A sum of squares for the Hubbard model on a tree of five sites

The operator cᵢσ removes an electron of spin σ, with nᵢσ = c†ᵢσcᵢσ and nᵢ = nᵢ↑ + nᵢ↓. Summing over both spins, over all sites and over the bonds 1–2, 2–3, 2–4, 4–5, H = −Σ t(c†ᵢσcⱼσ + h.c.) + Σ U nᵢ↑nᵢ↓. There are N particles. Enclose the lowest eigenvalue E₀ for
  t = 1 on 2–4, 2 on 4–5 and 3 elsewhere; U = 4; N = 5

Bounds are rounded outwards (lower ones down, upper ones up). Unless stated otherwise, percentages come from the rounded numbers as printed.

The aim is to write the energy as a constant plus squares A†A, whose means cannot be negative. H is unchanged by complex conjugation, ↑ ↔ ↓ and the site permutation (1 3). Average the ground state over the group that these generate, and write ≃ between operators that then have equal means. Then H ≃ −24c†₁↑c₂↑ − 4c†₂↑c₄↑ − 8c†₄↑c₅↑ + 8n₁↑n₁↓ + 4n₂↑n₂↓ + 4n₄↑n₄↓ + 4n₅↑n₅↓. Take
  A₁ = 7c₁↑ − 8c₂↑ + 5c₃↑ + 2c₄↑ − 2n₁↓c₁↑ − 2n₂↓c₂↑
    A₁†A₁ = 49n₁↑ + 64n₂↑ + 25n₃↑ + 4n₄↑ − 24n₁↑n₁↓ + 36n₂↑n₂↓ − (56c†₁↑c₂↑ − 35c†₁↑c₃↑ − 14c†₁↑c₄↑ + 40c†₂↑c₃↑ + 16c†₂↑c₄↑ − 10c†₃↑c₄↑ − 16n₁↓c†₁↑c₂↑ + 10n₁↓c†₁↑c₃↑ + 4n₁↓c†₁↑c₄↑ + 14n₂↓c†₁↑c₂↑ + 10n₂↓c†₂↑c₃↑ + 4n₂↓c†₂↑c₄↑ − 4n₁↓n₂↓c†₁↑c₂↑ + h.c.) ≃ 74n₁↑ + 64n₂↑ + 4n₄↑ − 192c†₁↑c₂↑ + 70c†₁↑c₃↑ + 48c†₁↑c₄↑ − 32c†₂↑c₄↑ − 24n₁↑n₁↓ + 36n₂↑n₂↓ + 32n₁↑c†₁↓c₂↓ − 20n₁↑c†₁↓c₃↓ − 8n₁↑c†₁↓c₄↓ − 48n₂↑c†₁↓c₂↓ − 8n₂↑c†₂↓c₄↓ + 8n₁↑n₂↑c†₁↓c₂↓
  A₂ = 7c†₁↑ + 8c†₂↑ + 5c†₃↑ + 2c†₄↑ − 2n₁↓c†₁↑ − 2n₂↓c†₂↑
    A₂†A₂ = 142 − 49n₁↑ − 24n₁↓ − 64n₂↑ − 28n₂↓ − 25n₃↑ − 4n₄↑ + 24n₁↑n₁↓ + 28n₂↑n₂↓ − (56c†₁↑c₂↑ + 35c†₁↑c₃↑ + 14c†₁↑c₄↑ + 40c†₂↑c₃↑ + 16c†₂↑c₄↑ + 10c†₃↑c₄↑ − 16n₁↓c†₁↑c₂↑ − 10n₁↓c†₁↑c₃↑ − 4n₁↓c†₁↑c₄↑ − 14n₂↓c†₁↑c₂↑ − 10n₂↓c†₂↑c₃↑ − 4n₂↓c†₂↑c₄↑ + 4n₁↓n₂↓c†₁↑c₂↑ + h.c.) ≃ 142 − 98n₁↑ − 92n₂↑ − 4n₄↑ − 192c†₁↑c₂↑ − 70c†₁↑c₃↑ − 48c†₁↑c₄↑ − 32c†₂↑c₄↑ + 24n₁↑n₁↓ + 28n₂↑n₂↓ + 32n₁↑c†₁↓c₂↓ + 20n₁↑c†₁↓c₃↓ + 8n₁↑c†₁↓c₄↓ + 48n₂↑c†₁↓c₂↓ + 8n₂↑c†₂↓c₄↓ − 8n₁↑n₂↑c†₁↓c₂↓
  A₃ = 7n₄↓ − 7c†₄↓c₅↓ + 2n₄↑n₄↓
    A₃†A₃ = 49n₄↓ + 49n₅↓ + 32n₄↑n₄↓ − 49n₄↓n₅↓ − (49c†₄↓c₅↓ + 14n₄↑c†₄↓c₅↓ + h.c.) ≃ 49n₄↑ + 49n₅↑ − 98c†₄↑c₅↑ + 32n₄↑n₄↓ − 49n₄↑n₅↑ − 28n₄↑c†₄↓c₅↓
  A₄ = c†₁↑c₂↑ − 4n₁↑n₁↓
    A₄†A₄ = n₂↑ + 16n₁↑n₁↓ − n₁↑n₂↑ − (4n₁↓c†₁↑c₂↑ + h.c.) ≃ n₂↑ + 16n₁↑n₁↓ − n₁↑n₂↑ − 8n₁↑c†₁↓c₂↓
  A₅ = 2c†₄↑c†₄↓ + c†₄↑c†₅↓ (a Q condition, as squares of pairs c†c† are called)
    A₅†A₅ = 5 − 5n₄↑ − 4n₄↓ − n₅↓ + 4n₄↑n₄↓ + n₄↑n₅↓ − (2c†₄↓c₅↓ − 2n₄↑c†₄↓c₅↓ + h.c.) ≃ 5 − 9n₄↑ − n₅↑ − 4c†₄↑c₅↑ + 4n₄↑n₄↓ + n₄↑n₅↓ + 4n₄↑c†₄↓c₅↓
  A₆ = c†₅↑c†₅↓ (a Q condition)
    A₆†A₆ = 1 − n₅↑ − n₅↓ + n₅↑n₅↓ ≃ 1 − 2n₅↑ + n₅↑n₅↓
  (Σn − 5) ≃ −5 + 4n₁↑ + 2n₂↑ + 2n₄↑ + 2n₅↑, whose mean is 0
Let W = A₁†A₁ + A₂†A₂ + A₃†A₃ + 8A₄†A₄ + 7A₅†A₅ + 28A₆†A₆ + 7(Σn − 5), and compare it with the energy term by term:
operator | coefficient in W | in 16H
c†₁↑c₂↑ | −192 − 192 = −384 | −384
c†₂↑c₄↑ | −32 − 32 = −64 | −64
c†₄↑c₅↑ | −98 + 7·(−4) = −126 | −128
n₁↑n₁↓ | −24 + 24 + 8·16 = 128 | 128
n₂↑n₂↓ | 36 + 28 = 64 | 64
n₄↑n₄↓ | 32 + 7·4 = 60 | 64
n₅↑n₅↓ | 28 | 64
n₁↑ | 74 − 98 + 7·4 = 4 | 0
c†₁↑c₃↑ | 70 − 70 = 0 | 0
c†₁↑c₄↑ | 48 − 48 = 0 | 0
n₂↑c†₁↓c₂↓ | −48 + 48 = 0 | 0
n₂↑ | 64 − 92 + 8 + 7·2 = −6 | 0
n₁↑c†₁↓c₂↓ | 32 + 32 + 8·(−8) = 0 | 0
n₁↑c†₁↓c₃↓ | −20 + 20 = 0 | 0
n₄↑ | 4 − 4 + 49 + 7·(−9) + 7·2 = 0 | 0
n₁↑c†₁↓c₄↓ | −8 + 8 = 0 | 0
n₂↑c†₂↓c₄↓ | −8 + 8 = 0 | 0
n₁↑n₂↑c†₁↓c₂↓ | 8 − 8 = 0 | 0
n₅↑ | 49 + 7·(−1) + 28·(−2) + 7·2 = 0 | 0
n₄↑n₅↑ | −49 | 0
n₄↑c†₄↓c₅↓ | −28 + 7·4 = 0 | 0
n₁↑n₂↑ | 8·(−1) = −8 | 0
n₄↑n₅↓ | 7 | 0
1 | 142 + 7·5 + 28 + 7·(−5) = 170 | 0
So 16H ≃ W − 170 − 4n₁↑ + 6n₂↑ − 2c†₄↑c₅↑ + 8n₁↑n₂↑ + 4n₄↑n₄↓ + 49n₄↑n₅↑ − 7n₄↑n₅↓ + 36n₅↑n₅↓. As ⟨W⟩ ≥ 0 and products of n's have means in [0, 1] and the other terms in [−½, ½], E₀ ≥ (−170 − 4 − 1 − 7)/16 = −91/8 = −11.375.

For an upper bound, take the product (unnormalized; a ket lists its sites' occupations 0, ↑, ↓ or 2, and its own creation operators stand in the order of those sites, ↑ before ↓):
  |2↑0⟩ + 2|20↑⟩ − 2|↑20⟩ − 2|↑↑↓⟩ + 4|↑↓↑⟩ − 2|↑02⟩ − 2|↓↑↑⟩ + 2|02↑⟩ − |0↑2⟩ on sites 1, 2 and 3, with ⟨c†₁↑c₂↑⟩ = ⟨c†₁↓c₂↓⟩ = ⟨c†₂↑c₃↑⟩ = ⟨c†₂↓c₃↓⟩ = 1/3, ⟨n₁↑n₁↓⟩ = ⟨n₃↑n₃↓⟩ = 5/42, ⟨n₂↑n₂↓⟩ = 4/21
  3|20⟩ + 5|↑↓⟩ − 5|↓↑⟩ + 3|02⟩ on sites 4 and 5, with ⟨c†₄↑c₅↑⟩ = ⟨c†₄↓c₅↓⟩ = 15/34, ⟨n₄↑n₄↓⟩ = ⟨n₅↑n₅↓⟩ = 9/68
The blocks are created one after another. Between two of them, hopping has mean 0, and densities are independent. This gives −24·(1/3) − 8·(15/34) = −196/17 from the hopping and 8·(5/42) + 4·(4/21) + 8·(9/68) = 330/119 from the interaction. So ⟨H⟩ = −1042/119 ≤ −8.7563.

Hence −11.375 ≤ E₀ ≤ −8.7563, a gap of 23% of the energy that the trial state gains by hopping (11.529). Numerically (uncertified) E₀ ≈ −8.9234, so the lower bound has 94% of the slack. Of the unrounded lower bound's slack in the ground state, in shares rounded to add up, the squares in turn hold 11%, 3%, 9%, 24%, 1%, 10%, and the leftover terms 42%.